Ground-state bootstrap of three planar rotors with gear-like coupling

The angles φⱼ have period 2π, and nⱼ = −i ∂/∂φⱼ has no cut-off. H = n₁² + n₂² + n₃² + V, with
  V = −6 cos φ₁ − 6 cos φ₂ − 6 cos φ₃ − 4 cos(φ₁ + φ₂) − 4 cos(φ₁ + φ₃).
Bound the ground energy E₀ on both sides.

Bounds, including derived ones, are rounded outwards (lower ones down, upper ones up). Gaps and growth factors come from the printed numbers.

The ground state is invariant under (φ₁, φ₂, φ₃) → (−φ₁, −φ₂, −φ₃) and (φ₂, φ₃) → (φ₃, φ₂). For an angle θ, write i[H, θ] = 2κm with [θ, m] = i, and V′ = i[m, V]. The stationarity of m sin tθ is the recursion 2κt⟨m cos tθ m⟩ = ⟨V′ sin tθ⟩ − ½κt³⟨cos tθ⟩. For instance, at t = 1:
  θ = φ₁ + φ₂: κ = 2, m = 0.5n₁ + 0.5n₂, V′ = 3 sin φ₁ + 3 sin φ₂ + 4 sin(φ₁ + φ₂) + 2 sin(φ₁ + φ₃)
    ⟨m cos θ m⟩ = 0.5 + 0.375⟨cos φ₁⟩ + 0.375⟨cos φ₂⟩ − 0.25⟨cos(φ₁ + φ₂)⟩ + 0.25⟨cos(φ₂ − φ₃)⟩ − 0.375⟨cos(2φ₁ + φ₂)⟩ − 0.375⟨cos(φ₁ + 2φ₂)⟩ − 0.5⟨cos(2φ₁ + 2φ₂)⟩ − 0.25⟨cos(2φ₁ + φ₂ + φ₃)⟩
  θ = φ₁: κ = 1, m = n₁, V′ = 6 sin φ₁ + 4 sin(φ₁ + φ₂) + 4 sin(φ₁ + φ₃)
    ⟨m cos θ m⟩ = 1.5 − 0.25⟨cos φ₁⟩ + ⟨cos φ₂⟩ + ⟨cos φ₃⟩ − 1.5⟨cos 2φ₁⟩ − ⟨cos(2φ₁ + φ₂)⟩ − ⟨cos(2φ₁ + φ₃)⟩
  θ = φ₂: κ = 1, m = n₂, V′ = 6 sin φ₂ + 4 sin(φ₁ + φ₂)
    ⟨m cos θ m⟩ = 1.5 + ⟨cos φ₁⟩ − 0.25⟨cos φ₂⟩ − 1.5⟨cos 2φ₂⟩ − ⟨cos(φ₁ + 2φ₂)⟩

For a real periodic F, H is the local energy ε = (H exp F)/exp F plus a positive form in the operators ∂ⱼ − ∂ⱼF. Take
  F = 1.7 cos φ₁ + 1.6 cos φ₂ + 1.6 cos φ₃ + 0.4 cos(φ₁ + φ₂) + 0.4 cos(φ₁ + φ₃)
  ∂₁F = −1.7 sin φ₁ − 0.4 sin(φ₁ + φ₂) − 0.4 sin(φ₁ + φ₃)
  ∂₂F = −1.6 sin φ₂ − 0.4 sin(φ₁ + φ₂)
  ∂₃F = −1.6 sin φ₃ − 0.4 sin(φ₁ + φ₃)
  ε = −4.325 − 5.58 cos φ₁ − 5.08 cos φ₂ − 5.08 cos φ₃ + 1.445 cos 2φ₁ − 3.2 cos(φ₁ + φ₂) − 3.2 cos(φ₁ + φ₃) + 1.28 cos 2φ₂ − 0.16 cos(φ₂ − φ₃) + 1.28 cos 2φ₃ + 0.68 cos(2φ₁ + φ₂) + 0.68 cos(2φ₁ + φ₃) + 0.64 cos(φ₁ + 2φ₂) + 0.64 cos(φ₁ + 2φ₃) + 0.16 cos(2φ₁ + 2φ₂) + 0.16 cos(2φ₁ + φ₂ + φ₃) + 0.16 cos(2φ₁ + 2φ₃)
A sum of squares proves ε ≥ −19.81, so E₀ ≥ −19.81.

At level L, an operator O combines products of up to L of V's exponentials, and of up to L − 1 with one nⱼ. Every state has ⟨O†O⟩ ≥ 0, and the ground state is stationary and has ⟨O†[H, O]⟩ ≥ 0 too. The least and greatest ⟨H⟩ that they allow bound E₀, by exactly checked semidefinite duals. The gap is from the lower bound to the best trial energy, relative to the zero-point energy, E₀ − min V ≈ 6.71.

L | operators | lower, from ⟨O†O⟩ alone | lower | upper | gap | seconds
1 | 14 | −19.66 | −19.62 | none | 0.050 | 0.1
2 | 78 | −19.2956 | −19.2882 | −18.53 | 2.1×10⁻⁴ | 3

Trial states give E₀ ≤ −19.16 (a product state) and E₀ ≤ −19.2868 (all |nⱼ| ≤ 9). With constraints left out at level 2:

restriction | lower | distance from the best trial energy grows by
only multiples of one term's angle | −19.2888 | ×1.4
⟨O†[H, O]⟩ ≥ 0 only at level 1, stationarity kept | −19.2952 | ×6.0
no product of two exponentials | −19.299 | ×8.7
no new operator uses φ₁ + φ₂ or φ₁ + φ₃ | −19.2890 | ×1.6
no new operator uses φ₂ or φ₃ | −19.2934 | ×4.7

The constraints bound other means too. The last two columns are uncertified.

mean of | certified at level 2, with ⟨H⟩ ≤ the trial energy | an optimum of ⟨O†O⟩ ≥ 0 at level 1 | product state
cos(φ₁ + φ₂) | [0.82158, 0.82184] | 0.82 | 0.80
cos φ₁ | [0.89440, 0.89463] | 0.89 | 0.90
cos φ₂ | [0.88080, 0.88103] | 0.88 | 0.89
n₁² | [1.1905, 1.1920] | 1.07 | 1.21
n₁n₂ | [0.18658, 0.18715] | 0.17 | 0 within 10⁻⁴
n₃² | [1.0159, 1.0176] | 0.90 | 1.03

O = −sin φ₁ + sin φ₂ + sin φ₃ has zero mean, ⟨O[H, O]⟩ ≤ 2.424 and ⟨O²⟩ ≥ 0.725, so E₁ − E₀ ≤ 3.344 (diagonalization gives 3.255). The harmonic approximation min V + ½Σω, with min V ≈ −26 and ω ≈ 3.46, 4.47, 6, gives −19.035, which is provably too high.